The equation of state of the depleted Kondo model on a chain with four-rings and three sites per cell

Spin-½ electrons move on an infinite one-dimensional lattice with sites A, B and C in each cell. Each site i of kind B also has a localized spin ½, labelled i′. Each cell's bonds, with the far end's cell offset in brackets, are of three types:
  α: A–B
  β: B–C
  γ: A–B(1), B–A(1)
Coordination numbers are 3 for A, 4 for B, and 1 for C.

  H = −Σ_bonds t T_ij + Σ_sites J_K S_i·S_i′,

with T_ij = Σ_σ (c†_iσ c_jσ + h.c.), n_i = n_i↑ + n_i↓ and S_i the spin at i. Here t = 1; J_K = 0 on A and C; J_K = 1.5 on B. Let e(n) be the ground-state energy per site at n electrons per site. What do bounds on it prove about the chemical potential, the charge gap at n = 4/3 and phase separation?

Bounds are rounded outwards (lower ones down, upper ones up), and trial values Φ up. Percentages come from the printed numbers.

Lower bounds come from Anderson's argument. In a symmetry-averaged state equivalent terms have equal means, so one cell of H − μ Σ n_i has the same mean as any cluster operator h with the same total coefficient for each type of term. That mean is at least the lowest level of h over all particle numbers, or the sum of these if several clusters share h. The coefficients are optimized on the sites A0 B0 C0 (I) and A0 B0 A1 (II), and then on A0 A1 B1 C1 A2, in 0.2 s a point. Sites are named by position, so B1 is site B of cell 1. Upper bounds are from matrix-product states of bond dimension up to 56. The gap between the two is given relative to the energy that the upper bound gains over uncorrelated sites, filled at random so as to minimize just the on-site terms.

At n = 4/3, with sites numbered from 1 as listed, the coefficients on three sites, at μ = 1.17, round to
  h on I = −0.16 T_12 − T_23 + 0.27 S_2·S_2′ − 0.57 n_2 − 1.17 n_3.
  h on II = −0.84 T_12 − 2 T_23 + 1.23 S_2·S_2′ + 0.18 n_1 − 1.35 n_3 − 0.6 n_2.
With 0, 1, 2, … electrons the lowest levels are about 0.00, −2.00, −3.84, −3.942, −3.977, −3.84, −3.48 on I; 0.00, −3.54, −6.24, −6.425, −6.424, −5.48, −3.54 on II. The proved minima give e ≥ [−3.9770 − 6.4249 + 1.17 × 4]/3 ≥ −1.908.

The table's other lower bounds, including all those on 5 sites, come from separate certificates that are not shown. Unless stated otherwise, what follows uses the better lower bound in each row. Each certificate holds at every density, as a line of slope μ below e(n).
n | lower bound, 3 sites | lower bound, 5 sites | upper bound | uncorrelated sites | gap | the better bound's line
1/6 | −0.630 | −0.630 | −0.525 | −0.188 | 31% | −0.001 − 3.774n
1/3 | −1.175 | −1.094 | −0.912 | −0.375 | 34% | −0.265 − 2.487n
2/3 | −1.908 | −1.355 | −1.256 | −0.375 | 11% | −1.355
1 | −2.121 | −1.355 | −1.257 | −0.375 | 11% | −1.355
4/3 | −1.908 | −1.355 | −1.256 | −0.375 | 11% | −1.355
5/3 | −1.175 | −1.094 | −0.912 | −0.375 | 34% | −5.239 + 2.487n
11/6 | −0.630 | −0.630 | −0.525 | −0.188 | 31% | −7.549 + 3.774n
Exactly, e(0) = 0 and e(2) = 0.

Since e is convex, its slopes on either side of n lie between those of any chords to a lower and a higher density. The best chords give:
  n = 1/6: μ ≥ (−0.630 − 0)/(1/6) ≥ −3.78 and μ ≤ (−0.912 + 0.630)/(1/6) ≤ −1.69
  n = 1/3: μ ≥ (−1.094 − 0)/(1/3) ≥ −3.29 and μ ≤ (−1.256 + 1.094)/(1/3) ≤ −0.48
  n = 2/3: μ ≥ (−1.355 + 0.912)/(1/3) ≥ −1.33 and μ ≤ (−1.256 + 1.355)/(2/3) ≤ 0.15
  n = 1: μ ≥ (−1.355 + 1.256)/(1/3) ≥ −0.30 and μ ≤ (−1.256 + 1.355)/(1/3) ≤ 0.30
  n = 4/3: μ ≥ (−1.355 + 1.256)/(2/3) ≥ −0.15 and μ ≤ (−0.912 + 1.355)/(1/3) ≤ 1.33
  n = 5/3: μ ≥ (−1.094 + 1.256)/(1/3) ≥ 0.48 and μ ≤ (0 + 1.094)/(1/3) ≤ 3.29
  n = 11/6: μ ≥ (−0.630 + 0.912)/(1/6) ≥ 1.69 and μ ≤ (0 + 0.630)/(1/6) ≤ 3.78
The charge gap at n = 4/3, the jump of the slope, is at most 1.33 + 0.15 = 1.48. Chords cannot show that it is positive.

If two densities coexist, e is linear between them. That rules out these pairs, and any that enclose them:
  1/6 and 2/3: mixed with weights 2/3 and 1/3, they have energy at least −0.872, but e(1/3) ≤ −0.912;
  1/3 and 1: mixed with weights 1/2 and 1/2, they have energy at least −1.225, but e(2/3) ≤ −1.256;
  1 and 5/3: mixed with weights 1/2 and 1/2, they have energy at least −1.225, but e(4/3) ≤ −1.256;
  4/3 and 11/6: mixed with weights 1/3 and 2/3, they have energy at least −0.872, but e(5/3) ≤ −0.912.

At a given μ the density minimizes e − μn. A line a + sn and a trial value Φ of e − μn then require a + (s − μ)n ≤ Φ.
  At μ = −2.5 the state with n = 1/6 reaches −0.108, so n ≥ (−0.108 + 0.001)/(−3.774 + 2.5) ≥ 0.08 and n ≤ (−0.108 + 1.355)/(0 + 2.5) ≤ 0.50.
  At μ = −1 the state with n = 2/3 reaches −0.589, so n ≥ (−0.589 + 0.265)/(−2.487 + 1) ≥ 0.21 and n ≤ (−0.589 + 1.355)/(0 + 1) ≤ 0.77.
  At μ = 1 the state with n = 4/3 reaches −2.589, so n ≥ (−2.589 + 1.355)/(0 − 1) ≥ 1.23 and n ≤ (−2.589 + 5.239)/(2.487 − 1) ≤ 1.79.
  At μ = 2.5 the state with n = 11/6 reaches −5.108, so n ≥ (−5.108 + 1.355)/(0 − 2.5) ≥ 1.50 and n ≤ (−5.108 + 7.549)/(3.774 − 2.5) ≤ 1.92.